Anticommuting sets for the transverse-field Ising model on an infinite decorated chain of three sites per cell

Each site has a spin ½ with Pauli matrices X, Y, Z, and a string is a product of these. H is the sum of h over all shifts of the site numbers by multiples of 3. Enclose the ground-state energy per cell, e₀, for
  (a) h = −3Z₁Z₃ − 3Z₁Z₅ − 3Z₂Z₃ − 3Z₂Z₄ − 3Z₂Z₅ − 3Z₃Z₅ − 5X₁ − 5X₂ − 5X₃
  (b) h = −3Z₁Z₃ − 3Z₁Z₅ − 3Z₂Z₃ − 3Z₂Z₄ − 3Z₂Z₅ − 3Z₃Z₅ − 4X₁ − 4X₂ − 4X₃
  (c) h = −2Z₁Z₃ − 2Z₁Z₅ − Z₂Z₃ − 2Z₂Z₄ − 2Z₂Z₅ − 2Z₃Z₅ − 2X₁ − X₂ − X₃

Bounds are rounded outwards (lower ones down, upper ones up). Percentages come from the rounded numbers as printed.

(a) Giving each term its own lowest eigenvalue, e₀ ≥ −33. After averaging the state over shifts, a string and its shifts have the same mean. These terms anticommute:
  Z₁Z₃ with X₁, X₃
  Z₁Z₅ with X₁, X₅
  Z₂Z₃ with X₂, X₃
  Z₂Z₄ with X₂, X₄
  Z₂Z₅ with X₂, X₅
  Z₃Z₅ with X₃, X₅
A sum Σ aP of mutually anticommuting strings squares to Σ a², so it is at least −√(Σ a²). Splitting the terms into such groups,
  −5X₁ − 3Z₁Z₃ ≥ −√(25 + 9) = −√34
  −5X₂ − 3Z₂Z₃ ≥ −√(25 + 9) = −√34
  −5X₃ − 3Z₃Z₅ ≥ −√(25 + 9) = −√34
  −3Z₂Z₄ − 3Z₁Z₅ − 3Z₂Z₅ ≥ −9 (term by term)
and e₀ ≥ −9 − 3√34 ≥ −26.4929.

Putting a = ⟨P⟩ gives Σ⟨P⟩² ≤ 1 on any such set. These inequalities can be added with weights, even where the sets overlap. The weighted sets
  1 × {Z₁Z₃, X₁}
  1 × {Z₂Z₃, X₃}
  1 × {Z₂Z₄, X₂}
  1 × {Z₁Z₅, X₁}
  1 × {Z₂Z₅, X₂}
  1 × {Z₃Z₅, X₃}
add up to ⟨Z₁Z₃⟩² + ⟨Z₁Z₅⟩² + ⟨Z₂Z₃⟩² + ⟨Z₂Z₄⟩² + ⟨Z₂Z₅⟩² + ⟨Z₃Z₅⟩² + 2⟨X₁⟩² + 2⟨X₂⟩² + 2⟨X₃⟩² ≤ 6. By Cauchy–Schwarz, with each squared coupling divided by its coefficient in that sum,
  ⟨h⟩² ≤ 6·(9 + 9 + 9 + 9 + 9 + 9 + 25/2 + 25/2 + 25/2) = 549,
so e₀ ≥ −3√61 ≥ −23.4308.

For an upper bound, take these blocks side by side (unnormalized, with Z = 1 on ↑), repeated every three sites:
  7|↑↑⟩ + 2|↑↓⟩ + 2|↓↑⟩ + |↓↓⟩ on sites 1 and 3, with ⟨X₁⟩ = ⟨X₃⟩ = 16/29, ⟨Z₁⟩ = ⟨Z₃⟩ = 24/29, ⟨Z₁Z₃⟩ = 21/29
  6|↑⟩ + |↓⟩ on site 2, with ⟨X₂⟩ = 12/37, ⟨Z₂⟩ = 35/37
A term's mean is the product of its parts' means in the blocks. This gives ⟨h⟩ = −3·(21/29) − 3·(24/29)·(35/37) − 3·(35/37)·(24/29) − 3·(35/37)·(24/29) − 3·(35/37)·(35/37) − 3·(24/29)·(35/37) − 5·(16/29) − 5·(12/37) − 5·(16/29) ≤ −21.3899.

Hence −23.4308 ≤ e₀ ≤ −21.3899, a gap of 9.5% of the trial energy's depth below the spectrum's mean (at 0). A ring of 12 sites gives −21.449 (uncertified).

(b) Term by term, e₀ ≥ −30. Grouping the terms,
  −4X₁ − 3Z₁Z₃ ≥ −√(16 + 9) = −5
  −4X₂ − 3Z₂Z₃ ≥ −√(16 + 9) = −5
  −4X₃ − 3Z₃Z₅ ≥ −√(16 + 9) = −5
  −3Z₂Z₄ − 3Z₁Z₅ − 3Z₂Z₅ ≥ −9 (term by term)
and e₀ ≥ −24.

The weighted sets
  1 × {Z₁Z₃, X₁}
  1 × {Z₂Z₃, X₃}
  1 × {Z₂Z₄, X₂}
  1 × {Z₁Z₅, X₁}
  1 × {Z₂Z₅, X₂}
  1 × {Z₃Z₅, X₃}
add up to ⟨Z₁Z₃⟩² + ⟨Z₁Z₅⟩² + ⟨Z₂Z₃⟩² + ⟨Z₂Z₄⟩² + ⟨Z₂Z₅⟩² + ⟨Z₃Z₅⟩² + 2⟨X₁⟩² + 2⟨X₂⟩² + 2⟨X₃⟩² ≤ 6. By Cauchy–Schwarz,
  ⟨h⟩² ≤ 6·(9 + 9 + 9 + 9 + 9 + 9 + 16/2 + 16/2 + 16/2) = 468,
so e₀ ≥ −6√13 ≥ −21.6334.

For an upper bound, take these blocks side by side, repeated every three sites:
  4|↑⟩ + |↓⟩ on site 1, with ⟨X₁⟩ = 8/17, ⟨Z₁⟩ = 15/17
  7|↑⟩ + |↓⟩ on site 2, with ⟨X₂⟩ = 7/25, ⟨Z₂⟩ = 24/25
  4|↑⟩ + |↓⟩ on site 3, with ⟨X₃⟩ = 8/17, ⟨Z₃⟩ = 15/17
This gives ⟨h⟩ = −3·(15/17)·(15/17) − 3·(15/17)·(24/25) − 3·(24/25)·(15/17) − 3·(24/25)·(15/17) − 3·(24/25)·(24/25) − 3·(15/17)·(24/25) − 4·(8/17) − 4·(7/25) − 4·(8/17) ≤ −20.1498.

Hence −21.6334 ≤ e₀ ≤ −20.1498, a gap of 7.4% of the trial energy's depth below the spectrum's mean (at 0). A ring of 12 sites gives −20.212.

(c) Term by term, e₀ ≥ −15. Grouping the terms,
  −2X₁ − 2Z₁Z₃ ≥ −√(4 + 4) = −2√2
  −X₂ − 2Z₂Z₄ ≥ −√(1 + 4) = −√5
  −X₃ − 2Z₃Z₅ ≥ −√(1 + 4) = −√5
  −Z₂Z₃ − 2Z₁Z₅ − 2Z₂Z₅ ≥ −5 (term by term)
and e₀ ≥ −5 − 2√2 − 2√5 ≥ −12.3006.

The weighted sets
  2 × {Z₁Z₃, X₁}
  1 × {Z₂Z₃, X₃}
  1 × {Z₂Z₄, X₂}
  1 × {Z₂Z₄, X₄}
  2 × {Z₁Z₅, X₁}
  2 × {Z₂Z₅, X₂}
  2 × {Z₃Z₅, X₃}
add up to 2⟨Z₁Z₃⟩² + 2⟨Z₁Z₅⟩² + ⟨Z₂Z₃⟩² + 2⟨Z₂Z₄⟩² + 2⟨Z₂Z₅⟩² + 2⟨Z₃Z₅⟩² + 5⟨X₁⟩² + 3⟨X₂⟩² + 3⟨X₃⟩² ≤ 11. By Cauchy–Schwarz,
  ⟨h⟩² ≤ 11·(4/2 + 4/2 + 1 + 4/2 + 4/2 + 4/2 + 4/5 + 1/3 + 1/3) = 2057/15,
so e₀ ≥ −11.7104.

For an upper bound, take these blocks side by side, repeated every three sites:
  |↑↓⟩ + 6|↓↓⟩ on sites 1 and 5, with ⟨X₁⟩ = 12/37, ⟨Z₁⟩ = −35/37, ⟨X₅⟩ = 0, ⟨Z₅⟩ = −1, ⟨Z₁Z₅⟩ = 35/37
  |↑⟩ + 7|↓⟩ on site 3, with ⟨X₃⟩ = 7/25, ⟨Z₃⟩ = −24/25
This gives ⟨h⟩ = −2·(−35/37)·(−24/25) − 2·(35/37) − (−1)·(−24/25) − 2·(−1)·(−35/37) − 2·(−1)·(−1) − 2·(−24/25)·(−1) − 2·(12/37) − 7/25 ≤ −11.4086.

Hence −11.7104 ≤ e₀ ≤ −11.4086, a gap of 2.6% of the trial energy's depth below the spectrum's mean (at 0). A ring of 12 sites gives −11.474.